Testing the correlations of four spins 3/2

Let Cᵢⱼ = 4⟨Sᵢ·Sⱼ⟩, with ħ = 1. Does any state have these values?
  (a) C₁₂ = −1, C₁₃ = −1, C₁₄ = −12.3, C₂₃ = −14.5, C₂₄ = 0.5, C₃₄ = −2
  (b) C₁₂ = −3.5, C₁₃ = −10.1, C₁₄ = −3, C₂₃ = −1.8, C₂₄ = −12, C₃₄ = 0
  (c) C₁₂ = −3.2, C₁₃ = 0.7, C₁₄ = −13.7, C₂₃ = −8.6, C₂₄ = −2.7, C₃₄ = −2.7
  (d) C₁₂ = −3.7, C₁₃ = −13.5, C₁₄ = −1.5, C₂₃ = −1.5, C₂₄ = −11, C₃₄ = −6.5

(a) Each lies in a pair's range, [−15, 9]. The total spin S of a group fixes Σ Sᵢ·Sⱼ over its pairs at [S(S+1) − Σ s(s+1)]/2, and two groups with largest spins a ≥ b have a scalar product of at least −b(a + 1). So sums of C have floors, which the tables test on each group of sites.

For three sites, the sum over all pairs is at least 4·(3/4 − 3·(15/4))/2, at S = 1/2. The sum from each site in turn to the rest, such as C₁₂ + C₁₃, is at least 4·(−3/2)·4.
sites | all pairs ≥ −21 | each site with the rest ≥ −24
1 2 3 | −16.5 | −2, −15.5, −15.5
1 2 4 | −12.8 | −13.3, −0.5, −11.8
1 3 4 | −15.3 | −13.3, −3, −14.3
2 3 4 | −16 | −14, −16.5, −1.5

For four sites, the sum over all pairs is at least 4·(0 − 4·(15/4))/2, at S = 0. The sum from each site in turn to the rest, such as C₁₂ + C₁₃ + C₁₄, is at least 4·(−3/2)·(11/2). The three ways of splitting them into two pairs give sums such as C₁₃ + C₁₄ + C₂₃ + C₂₄, of at least 4·(−3)·4.
sites | all pairs ≥ −30 | each site with the rest ≥ −33 | two against two ≥ −48
1 2 3 4 | −30.3 | −14.3, −15, −17.5, −13.8 | −27.3, −29.8, −3.5

So no state has them: C₁₂ + C₁₃ + C₁₄ + C₂₃ + C₂₄ + C₃₄ = −1 − 1 − 12.3 − 14.5 + 0.5 − 2 = −30.3 is 1.0% beyond its floor.

(b) Each lies in a pair's range, [−15, 9].

sites | all pairs ≥ −21 | each site with the rest ≥ −24
1 2 3 | −15.4 | −13.6, −5.3, −11.9
1 2 4 | −18.5 | −6.5, −15.5, −15
1 3 4 | −13.1 | −13.1, −10.1, −3
2 3 4 | −13.8 | −13.8, −1.8, −12

sites | all pairs ≥ −30 | each site with the rest ≥ −33 | two against two ≥ −48
1 2 3 4 | −30.4 | −16.6, −17.3, −11.9, −15 | −26.9, −8.3, −25.6

So no state has them: C₁₂ + C₁₃ + C₁₄ + C₂₃ + C₂₄ + C₃₄ = −3.5 − 10.1 − 3 − 1.8 − 12 = −30.4 is 1.3% beyond its floor.

(c) Each lies in a pair's range, [−15, 9].

sites | all pairs ≥ −21 | each site with the rest ≥ −24
1 2 3 | −11.1 | −2.5, −11.8, −7.9
1 2 4 | −19.6 | −16.9, −5.9, −16.4
1 3 4 | −15.7 | −13, −2, −16.4
2 3 4 | −14 | −11.3, −11.3, −5.4

sites | all pairs ≥ −30 | each site with the rest ≥ −33 | two against two ≥ −48
1 2 3 4 | −30.2 | −16.2, −14.5, −10.6, −19.1 | −24.3, −28.2, −7.9

So no state has them: C₁₂ + C₁₃ + C₁₄ + C₂₃ + C₂₄ + C₃₄ = −3.2 + 0.7 − 13.7 − 8.6 − 2.7 − 2.7 = −30.2 is 0.67% beyond its floor.

(d) Each lies in a pair's range, [−15, 9].

sites | all pairs ≥ −21 | each site with the rest ≥ −24
1 2 3 | −18.7 | −17.2, −5.2, −15
1 2 4 | −16.2 | −5.2, −14.7, −12.5
1 3 4 | −21.5 | −15, −20, −8
2 3 4 | −19 | −12.5, −8, −17.5

So no state has them: C₁₃ + C₁₄ + C₃₄ = −13.5 − 1.5 − 6.5 = −21.5 is 2.4% beyond its floor.